Ising model on the square bilayer, with J₁, J₁′, J₂′, W₁, W₂ and h

The infinite square bilayer consists of the integer points (x, y, z) with z = 0 or 1, with metric R² = x² + y² + z². Each site has a spin σ = ±1, and H = Σ J σᵢσⱼ + Σ W σᵢσⱼσₖ − Σ h σᵢ, counting each pair once, with couplings labelled by symmetry class. W₁ acts on every image of the right triangle (0,0,0), (1,0,0), (0,0,1) (4 per site). W₂ acts on every image of the right triangle (0,0,0), (1,0,0), (0,1,0) (4 per site).

class | R² | example | pairs per site
1 | 1 | (0,0,0) to (1,0,0), Δz = 0 | 2
1′ | 1 | (0,0,0) to (0,0,1), Δz = ±1 | 1/2
2′ | 2 | (0,0,0) to (1,1,0), Δz = 0 | 2

Bound the ground-state energy per site, E₀, for (J₁, J₁′, J₂′, W₁, W₂, h) = (3, 3, 1, 1, 1, 8), (6, 1, −5, 3, 1, 21) and (12, 2, 7, −3, −2, 2).

With spatial averages M = ⟨σ⟩, C = ⟨σᵢσⱼ⟩ and T = ⟨σᵢσⱼσₖ⟩, the energy per site is E = 2J₁C₁ + (1/2)J₁′C₁′ + 2J₂′C₂′ + 4W₁T₁ + 4W₂T₂ − hM. An inequality that holds in every state of a small cluster can be averaged over all the cluster's symmetry images. That makes it a linear constraint on these moments in any configuration, periodic or not. Below, a, b, c, … are the values on a cluster's sites, in order, and brackets give the classes of their pairs. Each step adds a constraint that the last optimum violates, and minimizes E again. The steps were picked from a wider search, with the final certificate known.

For (3, 3, 1, 1, 1, 8), E = −8M + 6C₁ + (3/2)C₁′ + 2C₂′ + 4T₁ + 4T₂. Term by term, E ≥ −51/2 at the moments (M, C₁, C₁′, C₂′, T₁, T₂) = (1, −1, −1, −1, −1, −1).
On the pair a (0,0,0), b (1,0,0) [in class 1], L₁ = ⟨(1−a)(1−b)⟩ = 1 − 2M + C₁ ≥ 0. It was −2 at the last optimum; now linear programming gives E ≥ −35/2 at (0, −1, −1, −1, −1, −1).
On the right triangle a (0,0,0), b (1,0,0), c (0,1,0) [ab, ac in class 1; bc in 2′], ⟨(a+b+c)²⟩ = 3 + 4C₁ + 2C₂′ ≥ 1, as the sum is odd, so L₂ = 1 + 2C₁ + C₂′ ≥ 0. It was −2; now E ≥ −31/2 at (1/2, 0, −1, −1, −1, −1).
On (0,0,0), (0,0,1) [in class 1′], L₃ = ⟨(1−a)(1−b)⟩ = 1 − 2M + C₁′ ≥ 0. It was −1; now E ≥ −14 at (1/2, 0, 0, −1, −1, −1).
On (0,0,0), (1,1,0) [in class 2′], L₄ = ⟨(1−a)(1−b)⟩ = 1 − 2M + C₂′ ≥ 0. It was −1; now E ≥ −83/6 at (1/3, −1/3, −1/3, −1/3, −1, −1).
On the square a (0,0,0), b (1,0,0), c (0,1,0), d (1,1,0), add these lines, whose means follow the arrows:
  a + b + c + d → 4M
  2(ab + ac + bd + cd) → 8C₁
  2(ad + bc) → 4C₂′
  3(abc + abd + acd + bcd) → 12T₂
Over 2⁴ states the least sum is −4, so L₅ = 1 + M + 2C₁ + C₂′ + 3T₂ ≥ 0. It was −8/3; now E ≥ −185/18 at (1/3, −1/3, −1/3, −1/3, −1, −1/9).
On the square a (0,0,0), b (1,0,0), c (0,0,1), d (1,0,1), add:
  ac + bd → 2C₁′
  abc + abd + acd + bcd → 4T₁
Over 2⁴ states the least sum is −2, so L₆ = 1 + C₁′ + 2T₁ ≥ 0. It was −4/3; now E ≥ −123/14 at (5/7, 3/7, 1, 3/7, −1, −1).
On (0,0,0), (1,0,0), (0,0,1) [ac in class 1′; abc in T₁], ⟨(1−a)(1−b)(1+c) + (1+a)(1−b)(1−c)⟩ = 2 − 2M − 2C₁′ + 2T₁, so L₇ = 1 − M − C₁′ + T₁ ≥ 0. It was −12/7; now E ≥ −8 at (1/2, 0, 0, 0, −1/2, −1/2).
The certificate is E + 8 = (10/3)L₁ + (3/8)L₃ + (2/3)L₄ + (4/3)L₅ + (41/24)L₆ + (7/12)L₇, in which no term is negative. From above, a search of periodic cells suggests σ = −1 only at (0,0,0), (1,1,1), with periods (2,0,0), (0,2,0) (8-site cell). Per cell 8 of 16, 2 of 4 and 8 of 16 pairs are antiparallel, which matches the optimum, so E₀ = −8.
Relative to the ordering energy (a uniformly random configuration’s energy minus this one’s), 8, the gap went 219%, 119%, 94%, 75%, 73%, 28%, 9.8%, 0, and dropping one constraint reopens it to 33% (L₁), 2.7% (L₃), 8.3% (L₄), 42% (L₅), 28% (L₆) or 9.8% (L₇). For general couplings the multipliers are (6J₁ − 8W₂)/3 on L₁, (J₁′ + 28W₂ + 3h − 12J₁ − 12J₂′ − 4W₁)/8 on L₃, (6J₂′ − 4W₂)/3 on L₄, 4W₂/3 on L₅, (12J₁ + 3J₁′ + 12J₂′ + 36W₁ − 28W₂ − 3h)/24 on L₆ and (12W₁ + 28W₂ + 3h − 12J₁ − 3J₁′ − 12J₂′)/12 on L₇. Varying W₁ alone, the proof holds for 5/12 ≤ W₁ ≤ 7/4.

For (6, 1, −5, 3, 1, 21), E = −21M + 12C₁ + (1/2)C₁′ − 10C₂′ + 12T₁ + 4T₂. With L₁ to L₇, E ≥ −179/6 at (1/2, 0, 0, 1, −1/2, −5/6).
On (0,0,0), (1,0,0), (0,1,0) [bc in class 2′; abc in T₂], ⟨(1−a)(1−b)(1+c) + (1−a)(1+b)(1−c)⟩ = 2 − 2M − 2C₂′ + 2T₂, so L₈ = 1 − M − C₂′ + T₂ ≥ 0. It was −4/3, but (0, −1, 1/3, 1, −2/3, 0) still reaches −179/6.
On (0,0,0), (1,0,0), (0,0,1) [ab in class 1; abc in T₁], ⟨(1−a)(1−b)(1+c) + (1+a)(1+b)(1+c)⟩ = 2 + 2M + 2C₁ + 2T₁, so L₉ = 1 + M + C₁ + T₁ ≥ 0. It was −2/3; now E ≥ −277/10 at (1/5, −3/5, 1/5, 1, −3/5, 1/5).
On the sites of L₆, add:
  ab + cd → 2C₁
  abc + abd + acd + bcd → 4T₁
Over 2⁴ states the least sum is −2, so L₁₀ = 1 + C₁ + 2T₁ ≥ 0. It was −4/5; now E ≥ −49/2 at (1/2, 0, 0, 1, −1/2, 1/2).
The certificate is E + 49/2 = 8L₁ + (3/2)L₆ + L₇ + 4L₈ + 4L₁₀ + 6(1 − C₂′). Take σ = −1 only at (0,0,0), with periods (1,1,0), (1,−1,0) (4-site cell). Per cell 4 of 8, 1 of 2 and 0 of 8 pairs are antiparallel, which matches the optimum, so E₀ = −49/2.
Relative to the ordering energy, 49/2, the gap went 22%, 22%, 13%, 0, and dropping one constraint reopens it to 35% (L₁), 8.2% (L₇), 22% (L₈) or 13% (L₁₀). Dropping just L₆ costs nothing. The simpler choice of σ = +1 everywhere has moments (1, 1, 1, 1, 1, 1), so the certificate's nonzero terms are L₆ = 4 and L₁₀ = 4, and it lies (3/2)·4 + 4·4 = 22 above the lower bound.

For (12, 2, 7, −3, −2, 2), E = −2M + 24C₁ + C₁′ + 14C₂′ − 12T₁ − 8T₂. With L₁ to L₁₀, E ≥ −35 at (0, 0, −1, −1, 1, 1).
On the sites of L₇, ⟨(1−a)(1−b)(1−c) + (1+a)(1−b)(1+c)⟩ = 2 − 2M + 2C₁′ − 2T₁, so L₁₁ = 1 − M + C₁′ − T₁ ≥ 0. It was −1; now E ≥ −34 at (0, 0, 0, −1, 1, 1).
On (0,0,0), (1,0,0), (0,1,0) [ab, ac in 1; bc in 2′; abc in T₂], L₁₂ = ⟨(1−a)(1+b)(1+c)⟩ = 1 + M − 2C₁ + C₂′ − T₂ ≥ 0. It was −1; now E ≥ −167/5 at (1/5, −1/5, 1/5, −3/5, 1, 1).
On the sites of L₁₂, L₁₃ = ⟨(1−a)(1−b)(1−c)⟩ = 1 − 3M + 2C₁ + C₂′ − T₂ ≥ 0. It was −8/5; now E ≥ −97/3 at (−1/3, −1/3, −1/3, −1/3, 1, 1).
On the square a (0,0,0), b (1,0,0), c (0,1,0), d (1,1,0) [ab, ac, bd, cd in 1; ad, bc in 2′], ⟨(a+b+c+d+1)²⟩ = 5 + 8M + 8C₁ + 4C₂′ ≥ 1, so L₁₄ = 1 + 2M + 2C₁ + C₂′ ≥ 0. It was −2/3; now E ≥ −137/5 at (−1/5, −1/5, −1/5, −1/5, 1, 1).
On the sites of L₅, add:
  −(a + b + c + d) → −4M
  2(ab + ac + bd + cd) → 8C₁
  2(ad + bc) → 4C₂′
  −3(abc + abd + acd + bcd) → −12T₂
Over 2⁴ states the least sum is −4, so L₁₅ = 1 − M + 2C₁ + C₂′ − 3T₂ ≥ 0. It was −12/5; now E ≥ −26 at (0, 0, 0, −1, 1, 0).
On a (0,0,0), b (1,0,0), c (0,1,0), d (0,0,1), e (1,0,1), add:
  −e → −M
  ab + de → 2C₁
  ad + be → 2C₁′
  bc → C₂′
  bd − cd → 0, in a further class 2, with R² = 2
  −(acd + bde) − 2(abd + abe + ade) → −8T₁
  abc → T₂
Over 2⁵ states the least sum is −3, so L₁₆ = 3 − M + 2C₁ + 2C₁′ + C₂′ − 8T₁ + T₂ ≥ 0. It was −6; now E ≥ −19 at (0, 0, 1, −1, 1/2, 0).
On a (0,0,0), b (1,0,0), c (0,1,0), d (1,1,0), e (0,0,1), f (1,1,1), add:
  −(a + b + c + d) − 2(e + f) → −8M
  2(ab + ac + bd + cd) → 8C₁
  4bc + 2ef → 6C₂′
  −2(abe + ace + bdf + cdf) → −8T₁
  −(abc + abd + acd + bcd) → −4T₂
Over 2⁶ states the least sum is −6, so L₁₇ = 3 − 4M + 4C₁ + 3C₂′ − 4T₁ − 2T₂ ≥ 0. It was −2; now E ≥ −15 at (0, −1, 1, 1, 1/2, 0).
The certificate is E + 15 = L₁₃ + (16/3)L₁₄ + (7/6)L₁₅ + (1/2)L₁₆ + 2L₁₇. Take σ = −1 only where y + z ≡ 0 mod 2 (4-site cell). Per cell 4 of 8, 2 of 2 and 8 of 8 pairs are antiparallel, and the moments are (0, 0, −1, −1, 0, 0), so E₀ = −15.
Relative to the ordering energy, 15, the gap went 133%, 127%, 123%, 116%, 83%, 73%, 27%, 0, and dropping one constraint reopens it to 36% (L₁₄), 19% (L₁₅), 10% (L₁₆) or 27% (L₁₇). Dropping just L₁₃ costs nothing. The simpler choice of σ = +1 everywhere has moments (1, 1, 1, 1, 1, 1), so the certificate's nonzero term is L₁₄ = 6, and it lies (16/3)·6 = 32 above the lower bound.

The searches whose results were kept took 0.9 s.